Gap at charge neutrality of a Dirac cone in a hexagonal superlattice with plane group p3

In the infinite plane, H = σ·p + U + mσz with p = −i∇ and

U = −0.2 C₂
m = 0.2 + 0.4 C₁
C₁ = sin(2x − y) − sin(x − 2y) − sin(x + y)
C₂ = sin 2x − sin 2y − sin(2x − 2y)

The coordinates are the phases of the reciprocal basis vectors b₁ and b₂, the second anticlockwise of the first, and energies are in units of ħ|b₁| times the cone's velocity. Reciprocal vectors G = (h, j) have integer entries, and |G|² = h² + hj + j². Number the bands in order as …, −1, 1, …, continuing from the bare cones. Bound Δ = min E₁(k) − max E₋₁(k).

Bounds, including those on ‖W‖ and |k| below, are rounded outwards (lower ones down, upper ones up). Percentages and bounds on Δ come from the printed numbers.

Subdivision bounds the two entries of W = U + mσz: −0.96 ≤ 0.2 + 0.4 C₁ − 0.2 C₂ ≤ 1.36 and −1.36 ≤ −0.2 − 0.4 C₁ − 0.2 C₂ ≤ 0.96. So ‖W‖ ≤ 1.36.

H has no lowest level, so a truncated matrix A gives no bound by itself. In the window |E| < 0.62, and for |k| ≤ 0.578, an omitted wave keeps a margin d = |G| − 0.578 − 1.36 − 0.62. If every d is positive, the omitted block of H − E has an inverse between ±1/d, even while W is being switched on. So by the Schur complement, with N states kept, bands −1 and 1 lie between levels N/2 and N/2 + 1 of A − R and the same levels of A + R, where R = Σ W|p⟩⟨p|W/d over the omitted states. A bound counts only if it falls inside the window. Where a coarse search puts the edges:

states | least d | E₋₁ at Γ, in A | certified | E₁ at Γ, in A | certified
14 | (√3 − 0.578) − 1.98 ≈ −0.83 | −0.2000 | no bound | 0.2000 | no bound
38 | (√7 − 0.578) − 1.98 ≈ 0.09 | −0.1669 | not both in the window | 0.1669 | not both in the window
86 | (√13 − 0.578) − 1.98 ≈ 1.05 | −0.1683 | [−0.1691, −0.1675] | 0.1683 | [0.1675, 0.1691]
170 | (√25 − 0.578) − 1.98 ≈ 2.44 | −0.16823 | [−0.16826, −0.16821] | 0.16823 | [0.16821, 0.16826]

In A, E₋₁ is too low with 14 states and too high with 38 states, and E₁ is too low with 38 states and too high with 14 states. The lattice's symmetries, with the spin turned to match, leave 1/3 of the zone, a polygon with corners Γ = (0, 0), M′ = (1/2, −1/2), M = (0, 1/2), K′ = (2/3, −1/3) and K = (1/3, 1/3).

k | bare cones | E₋₁ | E₁
Γ | 0, 0 | [−0.169, −0.168] | [0.168, 0.169]
M′ | −0.50, 0.50 | [−0.477, −0.476] | [0.476, 0.477]
K | −0.58, 0.58 | [−0.531, −0.530] | [0.530, 0.531]
K′ | −0.58, 0.58 | [−0.532, −0.531] | [0.531, 0.532]

A is affine in k. On a triangle, the top Ritz value of A + R in the centre's states up to band −1 is convex, and so greatest at a corner. Six triangles give E₋₁ ≤ −0.096:

corners | top Ritz value there
Γ, M, (1/6, 1/6) | −0.096, −0.455, −0.299
Γ, (1/3, −1/6), K | −0.096, −0.258, −0.475
Γ, M′, (1/3, −1/6) | −0.096, −0.455, −0.299
(1/6, 1/6), M, K | −0.302, −0.457, −0.513
(1/3, −1/6), M′, K′ | −0.302, −0.457, −0.514
(1/3, −1/6), K′, K | −0.287, −0.485, −0.436

For E₁, add to A − R a large multiple of the projector on the centre's states up to band −1. By its rank, the least eigenvalue is still at most the level that bounds E₁. That is concave, and so least at a corner. Six triangles give E₁ ≥ 0.095:

corners | least eigenvalue there
Γ, M, (1/6, 1/6) | 0.095, 0.450, 0.299
Γ, (1/3, −1/6), K | 0.095, 0.257, 0.473
Γ, M′, (1/3, −1/6) | 0.095, 0.450, 0.299
(1/6, 1/6), M, K | 0.302, 0.452, 0.513
(1/3, −1/6), M′, K′ | 0.302, 0.452, 0.514
(1/3, −1/6), K′, K | 0.287, 0.484, 0.435

Conversely, E₋₁ ≥ −0.168252 at Γ and E₁ ≤ 0.168252 there too, so Δ ≤ 0.336504. The slack is the distance to that, as a share of its size. Now bisect the worst cell repeatedly, each half keeping its parent's bound if that is better.

triangles | max E₋₁ ≤ | min E₁ ≥ | Δ ≥ | slack | time
6 + 6 | −0.096 | 0.095 | 0.191 | 43% | 0.6 s
24 + 24 | −0.1656 | 0.1656 | 0.3312 | 1.6% | 2.7 s
100 + 100 | −0.168218 | 0.168218 | 0.336436 | 0.020% | 11 s

So 0.336436 ≤ Δ ≤ 0.336504. Discarding the cells whose bounds rule them out puts the maximum within 0.0091 of Γ and the minimum within 0.0091 of Γ, up to symmetry.